Bounds on the lowest ⁴Σ⁺ level of three electrons on charges 5/2 and 1/2 at R = 0.8 bohr

Three electrons move in the continuum around fixed point charges: X(1) and X(2) are a distance R apart, where R = 0.8. In atomic units Ĥ = h₁ + h₂ + h₃ + 1/r₁₂ + 1/r₁₃ + 1/r₂₃, with h = −∇²/2 − (5/2)/r_X(1) − (1/2)/r_X(2). Energies omit the Coulomb energy among the centres, (5/4)/0.8 = 1.5625. The point group is C∞v, of whose rotations about the z axis only multiples of 45° are used to sort the states. In the sector ⁴Σ⁺ (totally symmetric), the levels are E₀ ≤ E₁ ≤ …, with each multiplet counted once. Enclose E₀.

Bounds are rounded outwards (lower ones and ρ down, upper ones up). Percentage gaps come from the printed numbers.

The states of h below −0.24 are counted by the eigenvalues above 1 of its Birman–Schwinger kernel. Expanding that in 1300 Sturmians, with a bound on the rest, shows that eigenvalue number 31 is at most 0.878, so there are only 30: 10×σ + 6×π + 3×δ + φ. Gaussian orbitals |i⟩ approximate those, and 5×σ + 3×π + δ more allow for correlation. Bounds on their residuals prove h ≥ Σ eᵢ|i⟩⟨i| − 0.24(1 − P), where P projects on all 43. These are the main ones used below, with their radius about the centre of charge, their mean inverse distance from each kind of centre (which shows where they sit) and their e:

orbital | √⟨r²⟩ | ⟨1/r_X(1)⟩ | ⟨1/r_X(2)⟩ | e
1σ | 0.678 | 2.53 | 1.26 | −3.735
2σ | 1.75 | 0.80 | 0.97 | −1.206
1π | 1.90 | 0.71 | 0.64 | −1.082
3σ | 2.35 | 0.68 | 0.50 | −1.018
4σ | 4.3 | 0.35 | 0.39 | −0.522
5σ | 3.7 | 0.34 | 0.35 | −0.506
1δ | 3.8 | 0.33 | 0.32 | −0.496
6σ | 5.1 | 0.31 | 0.25 | −0.467
1φ | 6.4 | 0.19 | 0.19 | −0.281

Without repulsion a configuration has its bare energy, the sum of its e. Bazley's projection restores part of the repulsion: by Cauchy–Schwarz, 1/r₁₂ is at least the operator that is (Q r₁₂ Q)⁻¹ on a set Q of orbital pairs and 0 elsewhere. One use of it is to split Ĥ into pairs, as half the sum of hᵢ + hⱼ + 2/rᵢⱼ. Each term is then above −3.975 (an electron outside P) as a triplet. That gives (3/2)(−3.975) ≥ −5.963 for quartets, whose three pairs are all triplets. With the three projected repulsions kept together, a state with an electron outside P is only known to lie above the other two electrons' bound plus that electron's −0.24. That is a ceiling on the bounds, at −4.354 − 0.24 = −4.594 for quartets. With all pairs in Q, the sectors with the lowest bounds are:

sector | lowest configuration | bare | configurations | E₀ ≥
⁴Σ⁺ | 1σ 2σ 3σ | −3.735 − 1.206 − 1.018 = −5.959 | 1265 | −4.617
⁴Π | 1σ 2σ 1π | −3.735 − 1.206 − 1.082 = −6.023 | 2070 | ceiling
⁴Σ⁻ | 1σ (1π)² | −3.735 − 1.082 − 1.082 = −5.899 | 1020 | ceiling
⁴Δ | 1σ 2σ 1δ | −3.735 − 1.206 − 0.496 = −5.437 | 1523 | ceiling
⁴Φ | 1σ 1π 1δ | −3.735 − 1.082 − 0.496 = −5.313 | 1030 | ceiling
⁴Γ | 1σ 1π 1φ | −3.735 − 1.082 − 0.281 = −5.098 | 405 | ceiling
⁴Γ′ | 1σ 1π 1φ | −3.735 − 1.082 − 0.281 = −5.098 | 405 | ceiling

The next bare energies in ⁴Σ⁺ are 1σ 2σ 4σ at −5.463, 1σ 2σ 5σ at −5.447 and 1σ 2σ 6σ at −5.408. With Q limited to pairs of the lowest orbitals (11 s in all), the ceiling and the first two levels' bounds are:

orbitals | ⁴Σ⁺ ceiling | E₀ ≥ | E₁ ≥
2 | −5.058 | −5.408 | −5.322
4 | −4.994 | −5.408 | −5.277
5 | −4.632 | −4.915 | −4.899
7 | −4.625 | −4.853 | −4.794
13 | −4.624 | −4.852 | −4.767
17 | −4.621 | −4.652 | −4.650
30 | −4.620 | −4.651 | ceiling
36 | −4.608 | −4.636 | ceiling
43 | −4.594 | −4.617 | ceiling

For a normalized ψ of K symmetrized correlated Gaussians, λ = ⟨Ĥ⟩ is an upper bound and r = (Ĥ − λ)ψ is the residual. If λ < ρ ≤ E₁, then (Ĥ − E₀)(Ĥ − ρ) ≥ 0, which gives Temple's E₀ ≥ λ − ‖r‖²/(ρ − λ). Even with half its kinetic energy, h is certified to stay above −7. So with T the electrons' kinetic energy and any s > 0, Ĥ + c ≥ (T + s)/2 for c = 21 + s/2. Dividing the product by Ĥ + c discounts the residual's short wavelengths, and gives the weighted bound E₀ ≥ λ − μ(ρ + c)/(ρ − λ) for a certified μ ≥ 2⟨r|(T + s)⁻¹|r⟩. Both norms are rounded up far enough to cover the rounding of λ.

⁴Σ⁺ has ρ = −4.594, s = 5 and c = 23.5:

K | λ | ‖r‖² | μ | Temple's bound | weighted bound | seconds
4 | −4.516 | 8.48 | 0.0756 | no bound | no bound | 0.1
8 | −4.574 | 5.99 | 0.0429 | no bound | no bound | 0.2
16 | −4.596 | 4.07 | 0.0180 | −2039.6 | −174.750 | 0.6
32 | −4.605 | 2.54 | 0.00504 | −235.6 | −13.268 | 1.5
64 | −4.6076 | 1.56 | 0.00135 | −119.4 | −6.4843 | 4.4
128 | −4.6082 | 0.890 | 0.000310 | −67.3 | −5.0210 | 16
256 | −4.6083 | 0.409 | 7.60×10⁻⁵ | −33.3 | −4.7088 | 58

In the last row ρ − λ = 0.0143, so the weighted bound subtracts 7.60×10⁻⁵·18.906/0.0143 ≤ 0.1005.

Here are the lower bounds together. In brackets is each one's gap to the best upper bound, relative to the mean electron repulsion (1.097 for ⁴Σ⁺).

method | ⁴Σ⁺
bare | −5.959 (123%)
pairs | −5.963 (123%)
Bazley, 43 orbitals | −4.617 (0.79%)
Temple | −33.3 (2615%)
weighted | −4.7088 (9.2%)
E₀ ∈ | [−4.617, −4.6083]

The lowest quartet is ⁴Σ⁺, as the same methods give at least −4.594 in every other sector. The last trial functions have these means, which are not bounds (Σ runs over the electrons or their pairs, and equivalent centres are averaged):

state | kinetic energy | r₁₂ | Σ1/rᵢⱼ | Σ1/r_X(1) | Σ1/r_X(2)
⁴Σ⁺ | 4.137 | 3.53 | 1.097 | 3.486 | 2.255